Freezing one spin at a time: a lower bound for an acyclic C₁₄H₁₆ dianion in the Hubbard model

The neutral parent is C₁₄H₁₆, with the SMILES C=CC=CC=C(C=C)C(C=C)=CC=C. Its 14 carbons, numbered in that order, have one π orbital each, and the 13 bonds are 1–2–…–8, 9–10–11, 12–13–14, 6–9 and 9–12. The Hamiltonian is H = −t Σ hᵢⱼ + U Σ nᵢ↑nᵢ↓, where hᵢⱼ = Σσ (c†ᵢσ cⱼσ + h.c.) hops along a bond. Here t = 1 and U = 3, so energies are in units of t.

We bound E₀, the lowest energy of this finite lattice model with 16 π electrons, from below using only 14×14 matrices.

Bounds are rounded outwards (lower ones down, upper ones up), unless marked “about”. Gaps and percentages come from the printed numbers.

The Hückel levels are ±2.199, ±1.749, ±1.486, ±1.226, ±1, ±0.577 and ±0.247, so 16 free electrons close a shell below a gap of 0.330. Minimizing the one-body part and the interaction separately gives about −10.47. From above, the best determinant found, which breaks spin symmetry with |n↑ − n↓| up to 0.74, gives −3.226 and a matrix-product state of bond dimension 200 gives E₀ ≤ −4.839, a correlation energy of 1.613.

Every multiplet has a state with eight electrons of each spin. Write H = H↑ + H↓, where H↑ has the up spins' one-body terms and half of the interaction. The down electrons don't move in H↑ (a Falicov–Kimball model), so its minimum is found by freezing them on eight atoms, raising those by 1.5, and filling the lowest eight levels. H↓ has the same minimum. There are 3,003 patterns, and all were bounded in interval arithmetic in 0.3 s. These are the lowest eight and the highest two. A bond is cut if just one of its ends holds a frozen electron.

frozen on | equivalent patterns | bonds cut | moving electrons there | energy ≥
{2, 4, 6, 7, 9, 10, 11, 13} | 1 | 9 | 3.01 | −2.9338
{2, 4, 6, 7, 8, 9, 10, 13} | 1 | 9 | 3.00 | −2.9258
{2, 4, 5, 7, 9, 10, 11, 13} | 1 | 10 | 3.05 | −2.8899
{2, 5, 6, 7, 9, 10, 11, 13} | 1 | 7 | 2.99 | −2.8871
{2, 4, 5, 6, 7, 9, 10, 13} | 1 | 8 | 3.00 | −2.8869
{2, 4, 5, 6, 7, 8, 10, 13} | 1 | 8 | 3.02 | −2.8862
{2, 3, 4, 6, 7, 8, 10, 13} | 1 | 8 | 3.01 | −2.8767
{2, 4, 7, 9, 10, 11, 12, 13} | 1 | 8 | 3.03 | −2.8755
{1, 2, 3, 4, 10, 11, 13, 14} | 1 | 3 | 3.60 | −2.0445
{1, 3, 4, 5, 8, 11, 12, 14} | 1 | 8 | 3.44 | −2.0401

With {2, 4, 6, 7, 9, 10, 11, 13} frozen, the filled levels are −1.309, −1.105, −0.820, −0.500, −0.336, −0.108, 0.300 and 0.944, and the next is 1.746. Before rounding, the filled levels add up to the table's first energy, so E₀ ≥ 2×(−2.9338) = −5.8676. That closes 82% of the distance from −10.47 to the upper bound and leaves 64% of the correlation energy.

Nothing yet makes the frozen and the moving electrons share one density, as the two spins do at Sᶻ = 0 in any multiplet. Adding Σ wᵢ(nᵢ↑ − nᵢ↓) to H↑ and subtracting it from H↓ leaves H unchanged, and keeps the halves mirror images. A moving electron now pays wᵢ and a frozen one −wᵢ. The table gives densities per spin and atom for the pattern above, each rounded on its own, and tuned values of w, with w₁ = 0.

atom | frozen | moving | trial state | w
1 | 0 | 0.85 | 0.58 | 0
2 | 1 | 0.26 | 0.56 | −0.12
3 | 0 | 0.80 | 0.62 | −0.06
4 | 1 | 0.28 | 0.58 | −0.08
5 | 0 | 0.81 | 0.60 | −0.06
6 | 1 | 0.53 | 0.59 | −0.09
7 | 1 | 0.35 | 0.54 | −0.11
8 | 0 | 0.87 | 0.55 | −0.02
9 | 1 | 0.39 | 0.58 | −0.09
10 | 1 | 0.51 | 0.53 | −0.11
11 | 1 | 0.42 | 0.54 | −0.03
12 | 0 | 0.81 | 0.61 | −0.04
13 | 1 | 0.27 | 0.56 | −0.11
14 | 0 | 0.86 | 0.58 | 0.01

lowest patterns now | bonds cut | filled levels' sum ≥ | Σw over the pattern | energy ≥
{1, 2, 4, 6, 9, 11, 12, 14} | 9 | −3.1004 | −0.44 | −2.6604
{1, 4, 6, 9, 10, 11, 12, 14} | 7 | −3.0892 | −0.43 | −2.6592
{1, 2, 4, 7, 9, 11, 13, 14} | 10 | −3.1888 | −0.53 | −2.6588
{3, 5, 7, 8, 9, 11, 12, 14} | 10 | −3.0552 | −0.4 | −2.6552
{1, 2, 4, 6, 10, 11, 12, 14} | 10 | −3.1151 | −0.46 | −2.6551
{1, 2, 4, 7, 9, 11, 12, 14} | 10 | −3.1139 | −0.46 | −2.6539

So E₀ ≥ 2×(−2.6604) = −5.3208, and the gap shrinks by 53%, to 30% of the correlation energy. For other U and electron numbers N the same steps give:

U | N | a lowest pattern at w = 0 | bonds cut | E₀ ≥ | with tuned w | E₀ ≤ (determinant)
−4 | 16 | {1, 3, 5, 6, 8, 10, 12, 14} | 12 | −40.455 | −40.150 | −37.738
0.5 | 16 | {2, 4, 6, 7, 9, 10, 11, 13} | 9 | −14.434 | −14.269 | −14.168
2 | 16 | {2, 4, 6, 7, 9, 10, 11, 13} | 9 | −9.020 | −8.575 | −7.332
4 | 16 | {2, 4, 6, 7, 9, 10, 11, 13} | 9 | −2.975 | −2.367 | 0.271
8 | 16 | {2, 3, 4, 5, 6, 7, 9, 13} | 6 | 6.923 | 7.582 | 10.809
16 | 16 | {2, 3, 4, 5, 6, 7, 9, 13} | 6 | 24.029 | 24.732 | 27.797
3 | 14 | {1, 3, 5, 7, 9, 11, 13} | 13 | −10.129 | −10.129 | −7.698
3 | 18 | {2, 3, 4, 5, 6, 7, 9, 10, 13} | 6 | −0.697 | −0.067 | 1.886